Weighted clusters for the SU(3) Heisenberg model on a modulated face-centred cubic lattice, J = (1, 1, 0.3, 0.6)

SU(3) spins, each with three colours, sit on an infinite face-centred cubic lattice with a periodic pattern of couplings. Its 3D cell has three sites (A1, A2, B), and A1(1,0,0) is A1 shifted by (1,0,0) cells. Each cell's 18 bonds form four symmetry classes:
class 1, J₁ = 1: A1–A1(1,0,0), A1–A1(0,1,0), A2–A2(1,0,0), A2–A2(0,1,0) (making sheets)
class 2, J₂ = 1: A1–B, A1–B(1,0,0), A1–B(0,1,0), A1–B(1,1,0), A2–B, A2–B(1,0,0), A2–B(0,1,0), A2–B(1,1,0) (making sheets)
class 3, J₃ = 0.3: A1–A2(0,0,1), A1–A2(1,0,1), A1–A2(0,1,1), A1–A2(1,1,1) (making sheets)
class 4, J₄ = 0.6: B–B(1,0,0), B–B(0,1,0) (making sheets)
H = Σ J Pᵢⱼ counts each bond once. Pᵢⱼ swaps two sites' colours. Bound the ground-state energy per site, e.

Bounds are rounded outwards (lower ones down, upper ones up). Unless stated otherwise, gaps and percentages come from the printed numbers.

Let p₁, p₂, p₃, p₄ be the means of ⟨P⟩ over each class. Then e = (4/3)p₁ + (8/3)p₂ + 0.4 p₃ + 0.4 p₄. The contents of Young diagrams with at most three rows show 4p₁ + 4p₂ ≥ −2 on an eight-arm star, 8p₂ ≥ −2 on an eight-arm star, 4p₁ + 4p₂ + 4p₃ ≥ −2 on a twelve-arm star and 8p₂ + 4p₄ ≥ −2 on a twelve-arm star. Multiplying by 7/30, 1/15, 0.1 and 0.1 and summing gives e ≥ −1.0000.

Any state bounds e from above. These repeat a unit along the given cell vectors, perhaps with commuting or disjoint gates on top, so that interval arithmetic can evaluate them on the infinite lattice.
optimized unit | repeated by | e ≤
twelve unentangled spins | (1,1,2) (1,1,0) (1,−1,0) | 0.4680
two 6-site clusters | (1,1,2) (1,1,0) (1,−1,0) | 0.1054
two 6-site clusters joined by four 3-site gates | (1,1,2) (1,1,0) (1,−1,0) | −0.0150

For Anderson's cluster bound, spread one cell's total couplings, 4 for p₁, 8 for p₂, 1.2 for p₃ and 1.2 for p₄, over the matching terms in a cluster, to make an operator W. Averaged over its symmetry copies, ⟨W⟩ = 3e in the ground state, so e ≥ λ/3 for its lowest eigenvalue λ. The weights can be tuned, and other terms added with weights that cancel over equivalent places, since neither changes that average. These are four of 28 clusters tried with tuned weights, each the best trade-off of bound and simplicity in its size range, except III, picked as a weaker contrast:
I, a class-2 bond with five of its 18 neighbours: A1, B, A2(0,0,1), A1(−1,0,0), A1(0,−1,0), B(1,0,0), B(0,1,0)
II, a class-2 bond with seven of its 18 neighbours: A1, B, A1(−1,−1,0), A2(0,0,1), A1(−1,0,0), A1(0,−1,0), B(1,1,0), B(1,0,0), B(0,1,0)
III, A1 with eight of its twelve neighbours: A1, A2(0,0,1), A2(1,0,1), A2(0,1,1), A2(1,1,1), B, B(1,0,0), B(0,1,0), B(1,1,0)
IV, a class-2 bond with nine of its 18 neighbours: A1, B, A1(−1,−1,0), A2(0,0,1), A1(−1,0,0), A1(0,−1,0), B(1,1,0), B(1,0,0), B(0,1,0), A1(1,0,0), A1(0,1,0)

The table has certified lower bounds on e, with the number of free weights in brackets. The gap is from a row's best bound to the best trial state's energy, relative to 1.6150, that state's depth below the infinite-temperature energy 1.6.
cluster | sites | bonds by class | equal weights | tuned weights | added pair terms | added three-site terms | gap | seconds
I | 7 | 2+7+3+2 | −1.9088 | −1.2514 (4) | none free | −1.2001 (8) | 73% | 0.4
II | 9 | 4+9+4+4 | −1.5436 | −1.1066 (9) | −1.0974 (13) | −1.0116 (35) | 62% | 3
III | 9 | 4+4+4+4 | −2.1122 | none free | none free | none free | 130% | 0.1
IV | 11 | 6+13+4+4 | −1.4050 | −0.7832 (12) | −0.7725 (20) | not run | 47% | 14
On IV, tuned weights close 45% of the gap from −1.4050 and added pair terms 0.77%. The 7 sites of I beat the 9 of III by 0.9121.

Number the sites of IV from 1 to 11. Each row's terms share its weight evenly.
for | terms | equal weight | mean in a ground state of that W | tuned weight
p₁ | 1–5, 1–6 | 4/3 | −0.234 | 2.021
p₁ | 1–10, 1–11 | 4/3 | −0.155 | 1.962
p₁ | 3–5, 3–6 | 4/3 | −0.472 | 0.017
p₂ | 1–2 | 8/13 | −0.123 | 1.405
p₂ | 1–7 | 8/13 | 0.426 | 1.312
p₂ | 1–8, 1–9 | 16/13 | −0.059 | 2.715
p₂ | 2–3 | 8/13 | −0.638 | 0.015
p₂ | 2–5, 2–6 | 16/13 | −0.477 | 0.66
p₂ | 5–9, 6–8 | 16/13 | −0.033 | 0.763
p₂ | 7–10, 7–11 | 16/13 | −0.533 | 0.519
p₂ | 8–10, 9–11 | 16/13 | −0.888 | 0.611
p₃ | 1–4 | 0.3 | −0.166 | 0.951
p₃ | 3–4 | 0.3 | −0.281 | −0.009
p₃ | 4–5, 4–6 | 0.6 | −0.424 | 0.258
p₄ | 2–8, 2–9 | 0.6 | 0.303 | 0.654
p₄ | 7–8, 7–9 | 0.6 | −0.344 | 0.546
Equal weights let p₂ be −0.888 on 8–10 but 0.426 on the equivalent 1–7. Tuning gives these two terms the weights 0.31 and 1.3, and both means become −0.239 in a mixture of the tuned W's lowest states. For the Young diagrams [5,4,2], [4,4,3], [5,5,1], [6,4,1], [5,3,3], W's lowest levels are −2.3494, −2.3492, −2.3424, −2.3359, −2.2697, and no other sector goes below the least of them. With these rounded weights, interval Cholesky factorization proves W ≥ −2.3494, so e ≥ −0.7832.

That optimum still tells apart operators that the lattice makes equivalent. Added terms equalize the sets (a) and (b) in turn, each the best of up to four tried, using seven of the eight further free weights.
set | added terms | mean just before its turn | weight
(a) | P on 2–10, 2–11 | 0.556 | −0.002
(a) | P on 3–8, 3–9 | 0.002 | −0.084
(a) | P on 5–7, 6–7 | 0.528 | 0.008
(a) | P on 5–8, 6–9 | 0.531 | 0.13
(a) | P on 8–11, 9–10 | 0.624 | −0.052
(b) | P on 1–3 | 0.716 | 0.017
(b) | P on 5–6 | 0.736 | 0.13
(b) | P on 5–11, 6–10 | 0.688 | −0.081
(b) | P on 10–11 | 0.679 | −0.066
The 16 earlier weights are now 1.999, 1.906, 0.095, 1.407, 1.33, 2.744, 0.021, 0.701, 0.667, 0.539, 0.591, 0.899, 0.044, 0.257, 0.623, 0.577. With this rounding, W ≥ −2.3178, so e ≥ −0.7726, a gain of 0.0106. With unrounded weights, the two steps bring 87% and 13% of the gain. The table's −0.7725 comes from a separate certificate, with all 20 free weights tuned to seven decimals.

The best lower bound is the table's entry for IV with added pair terms, whose certificate isn't printed. So −0.7725 ≤ e ≤ −0.0150, which is 0.4830 to 1.2405 below the unentangled state's 0.4680.
uncertified mean | optimum of cluster IV | best trial state | difference × coefficient in e
p₁ | −0.1666 | −0.0772 | 0.1192
p₂ | −0.2510 | −0.1190 | 0.3520
p₃ | −0.0787 | 0.2867 | 0.1462
p₄ | 0.3763 | 0.7268 | 0.1402
The last column adds up to 0.7576, which differs from cluster IV's gap of 0.7575 owing to rounding.

Retuning cluster II, without added terms, at other values of J₂ gives these bounds, beside its uncertified means:
J₂ | e ≥ | p₁ | p₂ | p₃ | p₄
0.25 | −0.9856 | −0.50 | 0.11 | −0.49 | −0.50
0.5 | −0.9375 | −0.47 | 0.02 | −0.41 | −0.44
0.75 | −0.9921 | −0.45 | −0.15 | −0.19 | −0.03
1.25 | −1.2576 | −0.37 | −0.26 | 0.01 | 0.24
1.5 | −1.4487 | −0.29 | −0.31 | 0.05 | 0.40
2 | −1.8944 | −0.17 | −0.35 | 0.09 | 0.44
Used as a trial state at another J₂, the original ground state has energy e + ((8/3)p₂)(J₂ − 1), which can't be below that row's bound. Since e ≤ −0.0150, J₂ = 2 gives p₂ ≥ (−1.8944 + 0.0150)/(8/3) ≥ −0.705 and J₂ = 0.25 gives p₂ ≤ (−0.9856 + 0.0150)/(−2) ≤ 0.486.